Pairing of 15 active neutrons in the orbits above ¹³²Sn: quasi-spin bounds

Above a frozen core, the model keeps five levels (f7/2, p3/2, p1/2, h9/2, f5/2) at ε = 0, 0.9, 1.4, 1.6, 2 MeV, with room for 4, 2, 1, 5, 3 time-reversed pairs. Of the 15 neutrons, one in p3/2 stays unpaired (seniority 1), and its fixed energy 0.9 is left out. With p_j pairs in level j, and S₊ = Σ S_j₊ creating a pair in any state,
H = 1.8 p₂ + 2.8 p₃ + 3.2 p₄ + 4 p₅ − G S₊S₋, G = 0.15 MeV.
Bound the lowest energy E in this sector.

Bounds are rounded outwards (lower ones down, upper ones up), and the terms that go into them to the safe side. Gaps come from the printed numbers, unless stated otherwise.

Blocking leaves Ω = 4, 1, 1, 5, 3 places for 7 pairs. The levels are quasi-spins 2, 1/2, 1/2, 5/2, 3/2, with S_j₊S_j₋ = p_j(Ω_j − p_j + 1). The Fermi sea p = (4, 1, 1, 1, 0) gives E ≤ 7.8 − 0.15·(4·1 + 1·1 + 1·1 + 1·5) = 6.15. The total quasi-spin is ≤ 7, so its Casimir gives S₊S₋ ≤ 7·8 = 56 and E ≥ 7.8 − 0.15·56 = −0.6. The state φ that attains 56 fills each level to 1/2, and has energy (1/2)·32.6 − 8.4 ≤ 7.900.

Schur complement. The state φ draws 7 of 14 places without replacement, so its energy variance is (7·7/13)·[110.28/14 − (32.6/14)²] ≤ 9.2531. Orthogonal to φ the quasi-spin is ≤ 6, so S₊S₋ ≤ 6·7 and H ≥ 7.8 − 0.15·42 = 1.5. The lower root of (7.9 − E)(1.5 − E) = 9.2531 gives E ≥ 0.284.

Pair vibrations (RPA). Close the lowest two levels, with five pairs and energy 1.8. Let b = S_j₋/√Ω_j above and S_j₊/√Ω_j below. Then b†b is at most the number of excitations and [b, b†] ≤ 1, so Bogoliubov's sum of squares for true bosons, if stable, still bounds H from below. Give the bosons the coupling 0.074, and bound the other 0.076 of G by the Casimir. The modes solve
4/z + 1/(z − 1.8) + 1/(2.8 − z) + 5/(3.2 − z) + 3/(4 − z) = 1/0.074.
At z = 2.3577 the left side is at most 1.69657 + 1.79308 + 2.26091 + 5.93613 + 1.82671 < 1/0.074, so this chemical potential is stable, and the roots below that are ≤ 0.3567 and 2.0231. Their shifts from the closed levels give the zero-point energy, and the two extra pairs count at the chemical potential, so E ≥ 1.8 + 2·2.3577 − (0.3567 − 0) − (2.0231 − 1.8) − 0.076·56 ≥ 1.679.

Two-level pieces. Write H as a sum of four pieces, each with one step of the spectrum and a share of G, so that E is at least the sum of their minima. With q pairs above level k, a piece is tridiagonal in q, for two quasi-spins that Perron–Frobenius makes maximal.
k | piece | quasi-spins | q | lowest ≥
1 | 1.8 q − 0.0645 S₊S₋ | 2, 5 | 3 to 7 | 3.2822
2 | 1 q − 0.0495 S₊S₋ | 5/2, 9/2 | 2 to 7 | 0.5835
3 | 0.4 q − 0.024 S₊S₋ | 3, 4 | 1 to 7 | −0.1792
4 | 0.8 q − 0.012 S₊S₋ | 11/2, 3/2 | 0 to 3 | −0.4400
Piece 1 has diagonal (3.594, 5.007, 6.678, 8.607, 10.794) and off-diagonal −0.0645·(√112, √180, √180, √112). Shifted by −3.2822, its pivots are 0.312, 0.230, 0.146, 0.191, 5.1 > 0.
Piece 2 has diagonal (0.9605, 1.5645, 2.3665, 3.3665, 4.5645, 5.9605) and off-diagonal −0.0495·(√105, √192, 15, √192, √105). Shifted by −0.5835, its pivots are 0.377, 0.299, 0.207, 0.124, 0.184, 4.0 > 0.
Piece 4 has diagonal (−0.42, 0.332, 1.132, 1.98) and off-diagonal −0.012·(√105, 12, √105). Shifted by 0.4400, its pivots are 0.0200, 0.0160, 0.276, 2.4 > 0.
Summing all four, E ≥ 3.246.

Barta. No off-diagonal element of H is positive, so E is at least the least local energy Hψ/ψ of any ψ > 0. With the amplitude Π x_j^p_j on each placement of the 7 pairs, Hψ/ψ = Σ 2ε_j p_j − G[7 + (Σ p_j/x_j)(Σ (Ω_j − p_j) x_j)]. For x = 1, 0.8, 0.46, 0.35, 0.24, the five lowest of the 70 fillings p and the highest are
(4, 1, 1, 1, 0): 7.8 − 0.15·(7 + 10.2811·2.12) ≥ 3.480
(4, 1, 0, 2, 0): 8.2 − 0.15·(7 + 10.9643·2.23) ≥ 3.482
(4, 0, 0, 3, 0): 9.6 − 0.15·(7 + 12.5715·2.68) ≥ 3.496
(4, 0, 0, 0, 3): 12 − 0.15·(7 + 16.5·3.01) ≥ 3.500
(4, 0, 0, 2, 1): 10.4 − 0.15·(7 + 13.881·2.79) ≥ 3.540
(0, 1, 1, 5, 0): 20.6 − 0.15·(7 + 17.7097·4.72) ≥ 7.011
So E ≥ 3.480.

The projected BCS state (S₁₊ + 0.51 S₂₊ + 0.28 S₃₊ + 0.22 S₄₊ + 0.15 S₅₊)⁷|blocked⟩/7! has a squared norm of about 0.0322, the t⁷ coefficient of (1 + t)⁴ (1 + 0.2601 t) (1 + 0.0784 t) (1 + 0.0484 t)⁵ (1 + 0.0225 t)³. It has ⟨p⟩ ≈ 3.70, 0.753, 0.445, 1.59, 0.507 and, from unrounded values, Σ 2ε_j⟨p_j⟩ ≤ 9.72353 and ⟨S₊S₋⟩ ≥ 37.55651, so E ≤ 9.72353 − 0.15·37.55651 ≤ 4.0901. Barta's least and greatest local energies Hψ/ψ for a converged ψ > 0 (70 components, 20 ms) give 4.0817 ≤ E ≤ 4.0818, with ⟨p⟩ ≈ 3.70, 0.747, 0.451, 1.61, 0.496. That upper bound is a gain of 2.0682 MeV on the sea, of which this projected state misses 0.40%.

The column G = 0.15 gives the gap from each lower bound above to 4.0818, as a share of that gain. The other two use their own gains, and retuned, unrounded bounds.
method | G = 0.0375 | G = 0.15 | G = 0.6 | time
Casimir | 1437% | 226% | 38% | <1 ms
Schur | 1895% | 184% | 10% | <1 ms
bosons | 246% | 116% | 26% | 0.1 s
two-level pieces | 272% | 40% | 1.9% | 60 ms
Barta | 115% | 29% | 2.3% | 40 ms